Classical Heisenberg spins on the Lieb lattice, with J₁, J₂, J₃, J₃′ and J₃″

The infinite Lieb lattice consists of the integer points (x, y) with no odd coordinate (type A) or one (type B), with metric R² = x² + y². Each site has a classical unit vector S in three dimensions, and H = Σ J Sᵢ·Sⱼ, counting each pair once, with couplings labelled by symmetry class.

class | R² | example | pairs per site
1 | 1 | (0,0) to (1,0), A–B | 4/3
2 | 2 | (1,0) to (0,1), B–B | 4/3
3 | 4 | (0,0) to (2,0), A–A | 2/3
3′ | 4 | (−1,0) to (1,0), B–B, a site at its midpoint | 2/3
3″ | 4 | (0,1) to (2,1), B–B, no site at its midpoint | 2/3

Bound the ground-state energy per site, E₀, for (J₁, J₂, J₃, J₃′, J₃″) = (6, 1, 1, 1, 1), (3, −1, −1, 1, 1), (3, −2, 2, 2, 1) and (−6, −1, 4, −3, 1).

Decimal bounds are rounded outwards (lower ones down, upper ones up). Gaps come from the printed bounds.

The Luttinger–Tisza method relaxes |S| = 1 on every site to ⟨|S|²⟩ = 1 on average. The energy is then a quadratic form in Fourier modes, so E₀ ≥ min λ(k), where λ is the lowest eigenvalue of Λ = ½ Σ J e^(ik·r), summed over the separations r from one sublattice to another. Here k·r = ux + vy, and the sublattices are those of (0,0), (0,1) and (1,0). The nonzero upper entries are
Λ₁₁ = J₃(cos 2u + cos 2v)
Λ₁₂ = J₁ cos v
Λ₁₃ = J₁ cos u
Λ₂₂ = J₃′ cos 2v + J₃″ cos 2u
Λ₂₃ = 2J₂ cos u cos v
Λ₃₃ = J₃′ cos 2u + J₃″ cos 2v

Symmetric points of the zone, with some exact eigenvalues, are:
k₁ = (0°, 0°): J₃′ + J₃″ − 2J₂, and two more
k₂ = (90°, 0°): J₃″ − J₃′, and two more
k₃ = (90°, 90°): −J₃′ − J₃″ (×2), −2J₃

For (6, 1, 1, 1, 1), in terms of each class's mean C = ⟨Sᵢ·Sⱼ⟩, the energy per site is E = 8C₁ + (4/3)C₂ + (2/3)C₃ + (2/3)C₃′ + (2/3)C₃″ ≥ −34/3. A squared sum of the spins a, b, c, … of a cluster is never negative, and averaging it over the cluster's symmetry images constrains these means. Brackets give the classes of its pairs. Elaborate squares can do better than simple ones, but are listed only where they match the best bound from λ.
On the right triangle a (0,0), b (1,0), c (0,1) [ab, ac in class 1; bc in 2], ⟨|2a + b + c|²⟩ = 6 + 8C₁ + 2C₂, so L₁ = 3 + 4C₁ + C₂ ≥ 0.
On the straight row a (0,0), b (1,0), c (2,0) [ab, bc in 1; ac in 3], L₂ = ⟨|a + b + c|²⟩ = 3 + 4C₁ + 2C₃ ≥ 0.
On the centred square a (0,−1), b (−1,0), c (0,0), d (1,0), e (0,1) [ac, bc, cd, ce in 1; ab, ad, be, de in 2; ae, bd in 3′], ⟨|a + b + 2c + d + e|²⟩ = 8 + 16C₁ + 8C₂ + 4C₃′, so L₃ = 2 + 4C₁ + 2C₂ + C₃′ ≥ 0.
On the square a (1,0), b (0,1), c (2,1), d (1,2) [ab, ac, bd, cd in 2; ad, bc in 3″], ⟨|a − b − c + d|²⟩ = 4 − 8C₂ + 4C₃″, so L₄ = 1 − 2C₂ + C₃″ ≥ 0. So E + 6 = (2/3)L₁ + (1/3)L₂ + L₃ + (2/3)L₄ + (1/3)(1 − C₃′) ≥ 0.
In floating point, λ = −5.5440, −6, −2 at the symmetric points. The least found is −6, at k₂. The eigenvector at (90°, 0°) would need |S|² = (3/2, 3/2, 0) on the sublattices.
Lyons and Kaplan fix ⟨|S|²⟩ on each type of site, so a shift of Λ’s diagonal that sums to zero costs unit spins nothing. Adding 17/6 on A and −17/12 on B lifts the least λ to −5.6569, at k₂. A grid of N steps along each reciprocal period misses at most B(2π/N)²/8, where B sums bounds on Λ's second derivatives in those phases. With B = 6, the grid N = 8192 (refined only where needed, in interval arithmetic) has the least λ = −5.65686, and so proves E₀ ≥ −5.6569.
Coplanar spins at azimuth k·r + φ on the site at r (one φ for each sublattice), with k = (138.6°, −41.4°), φ = (0°, 180°, 0°), all at polar angle 90° (as whenever none is given), have C = (−0.7501, 0.5627, 0.1253, 0.1253, 0.1253) and E ≤ −4.9999. Coplanar spins, optimized in the 12-site cell with periods (4,0), (0,4) (directions not listed), have C = (−0.7071, 0, 0, 1, −1) and E ≤ −5.6568. So −5.6569 ≤ E₀ ≤ −5.6568. Relative to the size of the upper bound, the gaps were 100.3% (bonds), 6.1% (squares) and 0.0018% (Lyons–Kaplan, all from the grid and rounding).

For (3, −1, −1, 1, 1), E = 4C₁ − (4/3)C₂ − (2/3)C₃ + (2/3)C₃′ + (2/3)C₃″ ≥ −22/3.
On (−1,0), (0,0), (1,0) [ab, bc in 1; ac in 3′], ⟨|a + 2b + c|²⟩ = 6 + 8C₁ + 2C₃′, so L₅ = 3 + 4C₁ + C₃′ ≥ 0. So E + 14/3 = (2/3)L₄ + (2/3)L₅ + (4/3)(1 + C₁) + (2/3)(1 − C₃) ≥ 0.
Here λ = −5.3589, −3, −2 at the symmetric points. The least found is −5.3589, at k₁. That is weaker than the bound so far. The eigenvector at (0°, 0°) would need |S|² = (1.84, 0.58, 0.58) on the sublattices.
Adding 10/3 on A and −5/3 on B lifts the least λ to −14/3, at k₁.
Collinear spins with k = (0°, 0°), φ = (0°, 180°, 180°) have C = (−1, 1, 1, 1, 1) and E = −14/3. So E₀ = −14/3. The gaps were 57% (bonds) and 0 (squares).

For (3, −2, 2, 2, 1), E = 4C₁ − (8/3)C₂ + (4/3)C₃ + (4/3)C₃′ + (2/3)C₃″ ≥ −10.
On the sites of L₅, L₆ = ⟨|a + b + c|²⟩ = 3 + 4C₁ + 2C₃′ ≥ 0.
On the square a (0,−1), b (−1,0), c (1,0), d (0,1) [ab, ac, bd, cd in 2; ad, bc in 3′], ⟨|b + c − a − d|²⟩ = 4 − 8C₂ + 4C₃′, so L₇ = 1 − 2C₂ + C₃′ ≥ 0. So E + 13/3 = (2/3)L₂ + (2/3)L₄ + (1/3)L₆ + (2/3)L₇ ≥ 0.
Here λ = −3.4244, −2.5414, −4 at the symmetric points. The least found is −4.4007, at k = (64.4°, 64.4°). That is weaker than the bound so far. The eigenvector there would need |S|² in about the ratio 1 : 0.53 : 0.53 on the sublattices.
Adding 2/3 on A and −1/3 on B lifts the least λ to −13/3, at k = (60°, 60°).
Coplanar spins with k = (60°, 60°), φ = (0°, 180°, 180°) have C = (−1/2, 1/4, −1/2, −1/2, −1/2) and E = −13/3. So E₀ = −13/3. The gaps were 131% (bonds) and 0 (squares).

For (−6, −1, 4, −3, 1), E = −8C₁ − (4/3)C₂ + (8/3)C₃ − 2C₃′ + (2/3)C₃″ ≥ −44/3.
On the sites of L₂, L₈ = ⟨|2a − 3b + 2c|²⟩ = 17 − 24C₁ + 8C₃ ≥ 0. So E + 25/3 = (2/3)L₄ + (1/3)L₈ + 2(1 − C₃′) ≥ 0.
Here λ = −8.3923, −8.3246, −8 at the symmetric points. The least found is −8.3923, at k₁. That is weaker than the bound so far. The eigenvector at (0°, 0°) would need |S|² = (0.634, 1.183, 1.183) on the sublattices.
Adding −1/3 on A and 1/6 on B lifts the least λ to −25/3, at k₁, k₂ and k₃.
Collinear spins with k = (0°, 0°), φ = (0°, 0°, 0°) have C = (1, 1, 1, 1, 1) and E = −8. Coplanar spins with k = (90°, −90°), φ = (0°, 180°, 0°) and polar angles (138.6°, 180°, 180°) have C = (0.7501, 1, 0.1253, 1, 1) and E ≤ −8.3333. So −25/3 ≤ E₀ ≤ −8.3333. The gaps were 76% (bonds) and 0.00040% (squares, at the level of rounding).